Ising model on the Shastry–Sutherland lattice, with J₁, J₂, J₄, Y and h

The infinite Shastry–Sutherland lattice has sites (1,−2), (−2,−1), (2,1), (−1,2), repeated with periods (6,0) and (0,6), with metric R² = x² + y². Each site has a spin σ = ±1, and H = Σ J σᵢσⱼ + Σ Y σᵢσⱼσₖσₗ − Σ h σᵢ, counting each pair once, with couplings labelled by symmetry class. Y acts on every image of the square (1,−2), (−2,−1), (2,1), (−1,2) (1/2 per site).

class | R² | example | pairs per site
1 | 8 | (4,−1) to (2,1) | 1/2
2 | 10 | (2,1) to (−1,2) | 2
4 | 32 | (1,−2) to (5,2) | 1/2

Bound the ground-state energy per site, E₀, for (J₁, J₂, J₄, Y, h) = (6, 3, 1, −2, 4), (4, −1, 1, 1, 1), (4, 1, −2, 2, 8), (6, −1, −1, −1, 1) and (8, 1, −1, 1, 2).

With spatial averages M = ⟨σ⟩, C = ⟨σᵢσⱼ⟩ and U = ⟨σᵢσⱼσₖσₗ⟩, the energy per site is E = (1/2)J₁C₁ + 2J₂C₂ + (1/2)J₄C₄ + (1/2)YU − hM. An inequality that holds in every state of a small cluster can be averaged over all the cluster's symmetry images. That makes it a linear constraint on these moments in any configuration, periodic or not. Below, a, b, c, … are the values on a cluster's sites, in order, and brackets give the classes of their pairs. Each step adds a constraint that the last optimum violates, and minimizes E again. The steps were picked from a wider search, with the final certificate known.

For (6, 3, 1, −2, 4), E = −4M + 3C₁ + 6C₂ + (1/2)C₄ − U. Term by term, E ≥ −29/2 at the moments (M, C₁, C₂, C₄, U) = (1, −1, −1, −1, 1).
On the pair a (4,−1), b (2,1) [in class 1], L₁ = ⟨(1−a)(1−b)⟩ = 1 − 2M + C₁ ≥ 0. It was −2 at the last optimum; now linear programming gives E ≥ −21/2 at (0, −1, −1, −1, 1).
On the triangle a (2,1), b (−1,2), c (1,4) [bc in class 1; ab, ac in 2], ⟨(a+b+c)²⟩ = 3 + 2C₁ + 4C₂ ≥ 1, as the sum is odd, so L₂ = 1 + C₁ + 2C₂ ≥ 0. It was −2; now E ≥ −17/2 at (1, 1, −1, −1, 1).
On (2,1), (−1,2) [in class 2], L₃ = ⟨(1−a)(1−b)⟩ = 1 − 2M + C₂ ≥ 0. It was −2; now E ≥ −35/6 at (1/3, −1/3, −1/3, −1, 1).
On (1,−2), (2,1), (5,2) [ab, bc in 2; ac in 4], (a+b+c)² ≥ 1 gives L₄ = 1 + 2C₂ + C₄ ≥ 0. It was −2/3; now E ≥ −11/2 at (1/3, −1/3, −1/3, −1/3, 1).
On the rhombus a (1,−2), b (4,−1), c (2,1), d (5,2) [bc in 1; ab, ac, bd, cd in 2; ad in 4], ⟨(a+b+c+d−1)²⟩ = 5 − 8M + 2C₁ + 8C₂ + 2C₄ ≥ 1, so L₅ = 2 − 4M + C₁ + 4C₂ + C₄ ≥ 0. It was −4/3; now E ≥ −29/6 at (1/3, −1/3, −1/3, 1, 1).
On a (1,−2), b (−2,−1), c (4,−1), d (2,1), e (−1,2), f (5,2), add these lines, whose means follow the arrows:
  −(a + b + c + f) − 2(d + e) → −8M
  2cd → 2C₁
  ac + ad + be + cf + de + df → 6C₂
  ef − bc → 0, in a further class 6, with R² = 36
  −abde → −U
Over 2⁶ states the least sum is −5, so L₆ = 5 − 8M + 2C₁ + 6C₂ − U ≥ 0. It was −4/3; now E ≥ −47/10 at (1/5, −3/5, −1/5, 1/5, 1).
The certificate is E + 47/10 = (3/5)L₁ + (17/10)L₂ + (1/2)L₅ + (1/10)L₆ + (9/10)(1 − U), in which no term is negative. From above, a search of periodic cells suggests σ = −1 only where 2x − y ≡ 0, 1, 3, 4 mod 10 (20-site cell). Per cell 8 of 10, 24 of 40 and 4 of 10 pairs are antiparallel, which matches the optimum, so E₀ = −47/10.
Relative to the ordering energy (a uniformly random configuration’s energy minus this one’s), 47/10, the gap went 209%, 123%, 81%, 24%, 17%, 2.8%, 0, and dropping one constraint reopens it to 6.4% (L₁), 60% (L₂), 8.5% (L₅) or 2.8% (L₆). For general couplings the multipliers are (4J₁ − 8J₂ + 2J₄ + h)/10 on L₁, (3J₁ + 4J₂ − J₄ − 3h)/10 on L₂, J₄/2 on L₅, (2J₂ + h − J₁ − 3J₄)/10 on L₆ and (J₁ − 2J₂ + 3J₄ − 5Y − h)/10 on (1 − U). Varying Y alone, the proof holds for Y ≤ −1/5. Above −1/5 the structure is beaten by σ = −1 only where y ≡ 1, 5 mod 9 (12-site cell), with moments (1/3, −1/3, −1/3, 1, −1/3).

For (4, −1, 1, 1, 1), E = −M + 2C₁ − 2C₂ + (1/2)C₄ + (1/2)U. With L₁ to L₆, E ≥ −5 at (0, −1, 1, −1, −1).
On the sites of L₂, (b+c−a)² ≥ 1 gives L₇ = 1 + C₁ − 2C₂ ≥ 0. It was −2; now E ≥ −3 at (0, −1, 0, −1, −1).
The certificate is E + 3 = (1/2)L₁ + L₇ + (1/2)(1 + C₁) + (1/2)(1 + C₄) + (1/2)(1 + U). Take σ = −1 only at (1,−2), (−4,1), (2,1), (−1,2), with periods (6,6), (6,−6) (8-site cell). Per cell 4 of 4, 8 of 16 and 4 of 4 pairs are antiparallel, which matches the optimum, so E₀ = −3.
Relative to the ordering energy, 3, the gap went 67%, 0, and dropping one constraint reopens it to 67% (L₇). Dropping just L₁ costs nothing. The simpler choice of σ = −1 only where y ≡ 1 mod 3 (4-site cell) has moments (0, −1, 0, −1, 1), so the certificate's nonzero term is 1 + U = 2, and it lies (1/2)·2 = 1 above the lower bound.

For (4, 1, −2, 2, 8), E = −8M + 2C₁ + 2C₂ − C₄ + U. With L₁ to L₇, E ≥ −6 at (1, 1, 1, 1, −1).
On the square a (1,−2), b (−2,−1), c (2,1), d (−1,2), add:
  −(ab + ac + bd + cd) → −4C₂
  2abcd → 2U
Over 2⁴ states the least sum is −2, so L₈ = 1 − 2C₂ + U ≥ 0. It was −2, but (1/2, 0, 0, 1, −1) still reaches −6.
On a (1,−2), b (−2,−1), c (4,−1), d (2,1), e (−1,2), f (5,2), g (1,4), add:
  −2(a + b + c + d + e + g) → −12M
  2eg + cd → 3C₁
  2(ad + be) + ac + dg → 6C₂
  −2af → −2C₄
  fg − bd → 0, in a further class 3, with R² = 20
  bg − cg → 0, in a further class 5, with R² = 34
  bc − ef → 0, in class 6
  3abde → 3U
Over 2⁷ states the least sum is −10, so L₉ = 10 − 12M + 3C₁ + 6C₂ − 2C₄ + 3U ≥ 0. It was −1; now E ≥ −52/9 at (5/9, 1/9, 1/9, 1, −7/9).
The certificate is E + 52/9 = (4/3)L₁ + (4/3)L₃ + (1/3)L₈ + (2/9)L₉ + (5/9)(1 − C₄). Take σ = −1 only at (4,−7), (−1,−4), (7,−2), (2,1), (−7,2), (−2,5), (8,7), (−5,10), with periods (18,0), (0,18) (36-site cell). Per cell 8 of 18, 32 of 72 and 0 of 18 pairs are antiparallel, which matches the optimum, so E₀ = −52/9.
Relative to the ordering energy, 52/9, the gap went 3.8%, 3.8%, 0, and dropping one constraint reopens it to 15% (L₁), 15% (L₃), 3.8% (L₈) or 3.8% (L₉). For general couplings the multipliers are (2J₁ − 4J₂ − 2Y + h)/6 on L₁, (2h − 2J₁ − 2J₂ − Y)/3 on L₃, (Y + h − J₁ − 4J₂)/6 on L₈, (J₁ + 4J₂ + 2Y − h)/18 on L₉ and (2h − 2J₁ − 8J₂ − 9J₄ − 4Y)/18 on (1 − C₄). Varying h alone, the proof holds for 6 ≤ h ≤ 12. Below 6 the structure is beaten by σ = −1 only where y ≡ 1, 5 mod 9 (12-site cell), with moments (1/3, −1/3, −1/3, 1, −1/3). Above 12 it is beaten by σ = +1 everywhere, with moments (1, 1, 1, 1, 1).

For (6, −1, −1, −1, 1), E = −M + 3C₁ − 2C₂ − (1/2)C₄ − (1/2)U. With L₁ to L₉, E ≥ −4 at (0, −1, 0, 1, 1).
The certificate is E + 4 = (1/2)L₁ + L₇ + (3/2)(1 + C₁) + (1/2)(1 − C₄) + (1/2)(1 − U). Take σ = −1 only at (5,−4), (1,−2), (−4,1), (2,1), (5,2), (1,4), (−2,5), (4,5), with periods (12,0), (0,12) (16-site cell). Per cell 8 of 8, 16 of 32 and 0 of 8 pairs are antiparallel, which matches the optimum, so E₀ = −4.
Relative to the ordering energy, 4, dropping one constraint reopens the gap to 6.3% (L₁) or 50% (L₇). As M = −(1/2)L₁ + (1/2)(1 + C₁), any configuration within ε of E₀ has −ε ≤ M ≤ (1/3)ε.

For (8, 1, −1, 1, 2), E = −2M + 4C₁ + 2C₂ − (1/2)C₄ + (1/2)U. With L₁ to L₉, E ≥ −5 at (0, −1, 0, 1, −1).
The certificate is E + 5 = L₁ + L₂ + 2(1 + C₁) + (1/2)(1 − C₄) + (1/2)(1 + U). Take σ = −1 only where y ≡ 0, 3 mod 4 (8-site cell). Per cell 4 of 4, 8 of 16 and 0 of 4 pairs are antiparallel, which matches the optimum, so E₀ = −5.
Relative to the ordering energy, 5, dropping one constraint reopens the gap to 6.7% (L₁) or 20% (L₂). For general couplings the multipliers are h/2 on L₁, J₂ on L₂, (J₁ − 2J₂ − h)/2 on (1 + C₁), −J₄/2 on (1 − C₄) and Y/2 on (1 + U). Varying h alone, the proof holds for 0 ≤ h ≤ 6.

The searches whose results were kept took 0.3 s.